Ground-state conditions on ⟨Z⟩ for the spin-1/2 XYZ model in a field on the triangle-decorated hyperhoneycomb lattice, J = (−0.3, 0.6, −0.2, 1), η = 0.5, Δ = −0.3, h = 1

Spins 1/2 with Pauli matrices X, Y, Z sit on the infinite hyperhoneycomb lattice with an extra site joined to both ends of every bond. Its 3D cell has ten sites (A1 to A4, B1, B2, C1 to C4), and A4(0,0,1) is A4 shifted by (0,0,1) cells. Each cell's 18 bonds form four symmetry classes:
class 1, J₁ = −0.3: A1–A4(0,0,1), A2–A3 (original bonds, making dimers)
class 2, J₂ = 0.6: A1–B1, A2–B2, A3–B2, A4–B1(0,0,−1) (making three-site paths)
class 3, J₃ = −0.2: A1–A2, A1–A2(0,1,0), A3–A4, A3–A4(1,0,0) (original bonds, making chains)
class 4, J₄ = 1: A1–C1, A1–C2, A2–C1, A2–C2(0,−1,0), A3–C3(1,0,0), A3–C4, A4–C3, A4–C4 (making chains)
H = Σ J (XᵢXⱼ + η YᵢYⱼ + Δ ZᵢZⱼ) − h Σ Zᵢ counts each bond once, with η = 0.5, Δ = −0.3 and h = 1. Bound m(C), the mean of ⟨Z⟩ over the C sites, from both sides, for every periodic state that has the least energy per site, e.

Bounds and ranges are rounded outwards (lower ends down, upper ends up). Widths and percentages come from the printed numbers.

Let x₁, x₂, x₃, x₄ be the means of ⟨XX⟩ over each class, y₁, y₂, y₃, y₄ those of ⟨YY⟩ over each class, z₁, z₂, z₃, z₄ those of ⟨ZZ⟩ over each class and m(A), m(B), m(C) those of ⟨Z⟩ over each letter's sites. Then e = −0.06 x₁ + 0.24 x₂ − 0.08 x₃ + 0.8 x₄ − 0.03 y₁ + 0.12 y₂ − 0.04 y₃ + 0.4 y₄ + 0.018 z₁ − 0.072 z₂ + 0.024 z₃ − 0.24 z₄ − 0.4 m(A) − 0.2 m(B) − 0.4 m(C). A ground state is stationary, ⟨[H, O]⟩ = 0 for any local O. It is also stable, ⟨P†[H, P]⟩ ≥ 0, as no local operator P can lower its energy (Bratteli–Kishimoto–Robinson). Both conditions are linear in the state, so they survive averaging over symmetries.

Call C1 site 0 and its neighbours A1, A2 sites 1 to 2. Then
  [H, X₀]/2i = −Y₀ − 0.3 Y₀Z₁ − 0.3 Y₀Z₂ − 0.5 Z₀Y₁ − 0.5 Z₀Y₂
  [H, Y₀]/2i = X₀ + 0.3 X₀Z₁ + 0.3 X₀Z₂ + Z₀X₁ + Z₀X₂
For P = aX₀ + ibY₀, stability reads a²(m(C) + 0.6 z₄ − y₄) + 2ab(−1 − 0.6 m(A)) + b²(m(C) + 0.6 z₄ − 2x₄) ≥ 0 for all real a and b. In particular a = ±b gives 2m(C) + 1.2 z₄ − y₄ − 2x₄ − 2 − 1.2 m(A) ≥ 0 and 2m(C) + 1.2 z₄ − y₄ − 2x₄ + 2 + 1.2 m(A) ≥ 0.

Any state bounds e from above. These repeat a unit along the given cell vectors, perhaps with commuting or disjoint gates on top, so that interval arithmetic can evaluate them on the infinite lattice.
optimized unit | repeated by | e ≤
ten unentangled spins | (1,0,0) (0,1,0) (0,0,1) | −1.4760
ten spins with 18 commuting gates exp(−iθSᶻSᶻ), one a bond, in local axes | (1,0,0) (0,1,0) (0,0,1) | −1.4768
one 10-site cluster | (1,0,0) (0,1,0) (0,0,1) | −1.4765
one 10-site cluster joined by two 4-site gates | (1,0,0) (0,1,0) (0,0,1) | −1.4768

The matrix ⟨P†Q⟩ over any list of operators is positive semidefinite in every state. A ground state averaged over symmetries keeps its energy, so entries can be equated under translations and 16 point operations, and many vanish or coincide by spin symmetries and time reversal. Optimizing over the remaining entries, or moments, is a semidefinite program, whose dual certificate is verified in interval arithmetic. Lists are centred on A1, B1 and C1, with 1 included, and reach is the sum of an operator's sites' distances from the centre, in bonds. This positivity uses X, Y, Z to reach 2 (57+33+33); H's own bond strings to reach 3 (63+33+33); other Pauli strings on bonds to reach 2 (54+18+18). Stability uses X, Y, Z to reach 1 (21+9+9); bond strings to reach 1 (54+18+18). The equations come from those short products O of two listed operators whose commutator needs no new moment. Each row minimizes and maximizes m(C), and also e where no trial energy is assumed.
row | constraints | moments | equations | m(C) | width, of the possible 2 | e | seconds for m(C)
1 | positivity, and e at most the unentangled state's | 1033 | 0 | 0.495 to 0.661 | 8.3% | ≥ −1.4800 | 2
2 | positivity, and e at most the best trial state's | 1033 | 0 | 0.504 to 0.652 | 7.4% | ≥ −1.4800 | 2
3 | positivity and stationarity, with no trial state | 1033 | 29 | −1.000 to 0.977 | 99% | −1.4794 to 1.2471 | 2
4 | row 3, and stability for P on one site | 1033 | 29 | 0.457 to 0.926 | 23% | −1.4794 to −1.2292 | 2
5 | row 3, and stability for sums of one-site operators | 1033 | 29 | 0.527 to 0.916 | 19% | −1.4794 to −1.2721 | 2
6 | row 5, with bond strings in those sums | 1307 | 65 | 0.549 to 0.905 | 18% | −1.4793 to −1.3268 | 5
7 | row 6 without stationarity | 1307 | 0 | 0.541 to 0.919 | 19% | −1.4796 to −1.3154 | 4
8 | row 6, and e at most the best trial state's | 1307 | 65 | 0.561 to 0.606 | 2.3% | ≥ −1.4793 | 4
9 | row 8 with longer lists | 3339 | 86 | 0.574 to 0.594 | 1.0% | ≥ −1.4778 | 49

Row 9 takes products of spins two steps apart to reach 2 (216+72+72) for positivity. The trial energy alone (row 2) leaves a window of 0.148, stability and stationarity alone (row 6) leave 0.356, and together (row 8) they leave 0.045. With no wavefunction at all, the conditions prove e ≤ −1.3268, which is weaker than even the unentangled state.

The rows' certificates aren't printed. Row 9 gives the best lower bound on e, and a trial state the best upper one. So −1.4778 ≤ e ≤ −1.4768.
The result is 0.574 ≤ m(C) ≤ 0.594, from row 9. The unentangled state has 0.585, and the best trial state has 0.583. Row 8 also bounds other symmetry-averaged means:
mean | proved range
x₁ | 0.741 to 0.797
x₂ | −0.609 to −0.570
x₃ | 0.753 to 0.798
XX on A1–B2 (2 steps apart) | −0.610 to −0.558
XX on A1–C1(0,1,0) (2 steps apart) | −0.736 to −0.675
XX on A1–B1(0,1,0) (3 steps apart) | −0.622 to −0.538

At other fields, row 6 needs no trial state to give:
h | m(C) | e | width of e's range, relative to its lower end
0.25 | −0.164 to 0.797 | −1.2090 to −0.5797 | 52%
0.5 | 0.195 to 0.846 | −1.2641 to −0.8175 | 35%
0.75 | 0.389 to 0.871 | −1.3545 to −1.0705 | 21%
1.25 | 0.698 to 0.937 | −1.6358 to −1.5708 | 4.0%
1.5 | 0.843 to 0.958 | −1.8347 to −1.8131 | 1.2%
2 | 0.972 to 0.980 | −2.3052 to −2.3028 | 0.10%